CH₃ torsion in 1-methylazetidine: the A–E splitting

The CH₃ group of 1-methylazetidine (SMILES CN1CCC1), in one puckered conformation, turns about its C–N bond. In cm⁻¹, on 2π-periodic functions,

H = −5.59 d²/dφ² + V, V = 1305(1 − cos 3φ)/2 − 7(1 − cos 6φ)/2.

V was fitted to MP2/def2-TZVP energies along a relaxed scan, and F = 5.59 comes from the reduced moment of inertia; the rounded numbers define H.

H mixes the waves exp(imφ) only within a class of m modulo 3. Let E_A and E_E be the lowest levels for m ≡ 0 and m ≡ 1, and bound δ = E_E − E_A. All claims are about this model, not about experiment.

Bounds, including derived ones, are rounded outwards (lower ones down, upper ones up). Widths, ratios and the difference of two Ritz values come from the printed numbers.

With c = cos 3φ, V = 645.5 − 652.5c + 7c² ≥ 0. The positive function exp(bc) has local energy Hψ/ψ = V + 50.31(bc − b²(1 − c²)). At b = 2.4 that is 355.7144 − 531.756c + 296.7856c², least at c = 0.896, so by Barta's inequality both levels are at least 117.52.

In plane waves the diagonal is 5.59m² + 649, and m is coupled to m ± 3 by −326.25 and to m ± 6 by 1.75. For E_E keep the 5 waves m = −5, −2, 1, 4, 7, whose diagonal entries are 788.75, 671.36, 654.59, 738.44, 922.91. The lowest eigenvector of this block is about (0.276, 0.553, 0.627, 0.439, 0.181), and gives E_E ≤ 139.8.

Since V ≥ 0 and E_E ≤ 139.8, on the omitted waves H − E_E is at least the diagonal matrix 5.59m² − 139.8, which is 217.96 at m = −8, 419.2 at m = 10, 536.59 at m = −11 and 804.91 at m = 13, and larger beyond. Eliminating them (a Schur complement) therefore takes at most Σₘ H_am H_mb/(5.59m² − 139.8) from the block, as a matrix in a and b. The corners lose 326.25²/217.96 + 1.75²/536.59 = 488.35 at m = −5 and 326.25²/419.2 + 1.75²/804.91 = 253.91 at m = 7; the off-diagonal entries beside them lose −2.62 and −1.36, and the diagonal loses 0.0141 at m = −2 and 0.00731 at m = 4. With 33 subtracted from its diagonal, the lowered block has the positive pivots 267.4, 246.7, 195.6, 169.0, 23. So E_E ≥ 33.

Keeping more waves of least |m| in each class gives (fewer than 3 do not bound δ, and are left out):

waves | E_A | E_E | δ | width/final δ | time
3 | ≤ 213.0 | ≤ 217.5 | no bound | – | 3 ms
5 | [82.9, 137.6] | [33, 139.8] | [−105, 57] | 4.1×10⁷ | 20 ms
7 | [122.3, 125.0] | [121.3, 125.5] | [−3.7, 3.2] | 1700000 | 30 ms
9 | [123.664, 123.764] | [123.63, 123.81] | [−0.14, 0.15] | 73000 | 50 ms
11 | [123.7003, 123.7026] | [123.6996, 123.7042] | [−0.0030, 0.0039] | 1700 | 70 ms
13 | [123.700961, 123.700992] | [123.700955, 123.701026] | [−4×10⁻⁵, 7×10⁻⁵] | 28 | 90 ms
15 | [123.70096756, 123.70096782] | [123.70097143, 123.70097210] | [3.61×10⁻⁶, 4.54×10⁻⁶] | 0.24 | 100 ms
17 | [123.7009676048, 123.7009676062] | [123.7009715533, 123.7009715574] | [3.9471×10⁻⁶, 3.9526×10⁻⁶] | 0.0014 | 200 ms
19 | [123.700967605020, 123.700967605026] | [123.700971553898, 123.700971553915] | [3.948872×10⁻⁶, 3.948895×10⁻⁶] | 5.8×10⁻⁶ | 200 ms

With 3 waves the omitted floor, 201.24 at |m| = 6, is not above the rounded upper bound 213, so E_A has no Schur bound. Barta's bound misses E_A by 6.2, or 1600000 times δ, and the Schur bound overtakes it with 7 waves. The two levels' brackets separate with 15 waves. The difference of two Ritz values is no bound: with 13 waves it is 3.4×10⁻⁵. For 1-methylazetidine the splitting is 118.38 to 118.39 kHz, 7.06×10⁻⁷ of the free rotor's value 5.59 cm⁻¹.

Changing one thing at a time:

change | waves | E_A | δ | lower end/3.948872×10⁻⁶
CD₃ (F = 2.97) | 25 | [90.780, 90.781] | [1.795×10⁻⁹, 1.796×10⁻⁹] | 0.000455
CT₃ (F = 2.1) | 29 | [76.552, 76.553] | [8.511×10⁻¹², 8.512×10⁻¹²] | 2.16×10⁻⁶
cos 6φ term dropped | 19 | [124.88, 124.89] | [3.75880×10⁻⁶, 3.75885×10⁻⁶] | 0.952
coefficient 1305 lowered to 1100 | 17 | [113.11, 113.12] | [1.839×10⁻⁵, 1.840×10⁻⁵] | 4.66
coefficient 1305 raised to 1500 | 21 | [133.01, 133.02] | [1.010×10⁻⁶, 1.011×10⁻⁶] | 0.256

Without the term in cos 6φ H is Mathieu's operator with q = 1305/50.31 ≈ 25.9392. The deep-well formula 301.86·√(2/π)·q^(3/4)·exp(−4√q) gives 3.933×10⁻⁶, which is 1.05 times the certified 3.75880×10⁻⁶.

Gaps and ratios use the printed bounds unless stated. Intermediate decimals and uncertified values are each rounded from full precision. The final splitting is the row with 19 waves.